Two electrons in a row of four wells, in one dimension

Two electrons (ħ = m = 1) move in the continuum on the whole line, in the potential v(x) = −4 exp(−(x + 3.75)²) − 3.5 exp(−(x + 1.25)²) − 3 exp(−(x − 1.25)²) − 3 exp(−(x − 3.75)²). They have the softened Coulomb repulsion w(r) = 2/√(r² + 0.0625). E is the lowest singlet, and E′ the lowest triplet.

Bounds, including those on v and orbital energies, are rounded outwards (lower ones down, upper ones up). Gaps come from the printed numbers.

Cutting the line at ±8 with Neumann conditions can only lower E, and v ≥ −0.001 outside. With one or two electrons out there, their repulsion dropped and the rest bounded as below, the energy is at least −2.846 − 0.001 = −2.847 or −2 × 0.001 = −0.002. So a lower bound for |x| < 8 holds on the whole line, up to −2.847.

Inside the cuts, orbitals 1 to 5 have energies of at least −2.846, −2.466, −2.137, −1.917, −1.094. Dropping w gives E ≥ −2 × 2.846 = −5.692.

A preliminary trial state gives E ≤ −4.66. Bazley's inequality w ≥ P[P(w + c)⁻¹P]⁻¹P − c holds for any projection P and shift c > 0. If P keeps the orbital products with energy under the cutoff −4.66 + c, all others stay at or above −4.66, and a finite matrix gives the bound. For the orbitals (1,1) alone, ⟨w⟩ ≈ 3.746 would become 1/0.40994 − 0.05 ≈ 2.389 at c = 0.05. The cutoff −4.61 keeps five singlets and gives −4.670. The best trial state's main configurations in the first eight orbitals have these uncertified weights.
orbitals | energy | in that matrix's lowest state | in the best trial state
(1,3) | −2.846 − 2.137 = −4.983 | 0.7693 | 0.7853
(1,2) | −2.846 − 2.466 = −5.312 | 0.1673 | 0.1481
(1,4) | −2.846 − 1.917 = −4.763 | 0.0360 | 0.0389
(1,1) | −2 × 2.846 = −5.692 | 0.0142 | 0.0117
(2,2) | −2 × 2.466 = −4.932 | 0.0131 | 0.0102
(2,3) | −2.466 − 2.137 = −4.603 | left out | 0.0049
(1,5) | −2.846 − 1.094 = −3.940 | left out | 0.0004
all others | – | 0.0001 | 0.0005

Rayleigh–Ritz with walls at ±8 gives upper bounds, and gaps are relative to w's effect, 1.03.
c | cutoff | Neumann states | lower | upper | gap | time
0.05 | −4.61 | 5 | −4.6698 | −4.6604 | 0.91% | 30 ms
1.5 | −3.16 | 14 | −4.66691 | −4.66628 | 0.061% | 30 ms
3 | −1.66 | 38 | −4.666823 | −4.666788 | 0.0034% | 40 ms
10 | 5.34 | 187 | −4.6668161 | −4.6668122 | 0.00038% | 80 ms
So −4.6668161 ≤ E ≤ −4.6668122. Removing one electron leaves one electron in [−2.84590, −2.84588], costing 1.8209122 to 1.8209361.

The same method encloses the other state.
state | bound without w (inside the cuts) | main orbitals and weight | lower | upper | minus E
lowest triplet | −5.312 | (1,3), 78% | −4.6666246 | −4.6666188 | [0.0001876, 0.0001973]

Other repulsions give:
w | E | E′ − E
0.2/√(r² + 0.0625) | [−5.37180, −5.37175] | [0.14722, 0.14728]
0.5/√(r² + 0.0625) | [−5.14118, −5.14114] | [0.04123, 0.04128]
1/√(r² + 0.0625) | [−4.92178, −4.92175] | [0.01055, 0.01059]
3/√(r² + 0.0625) | [−4.50250, −4.50249] | [0, 0.00002]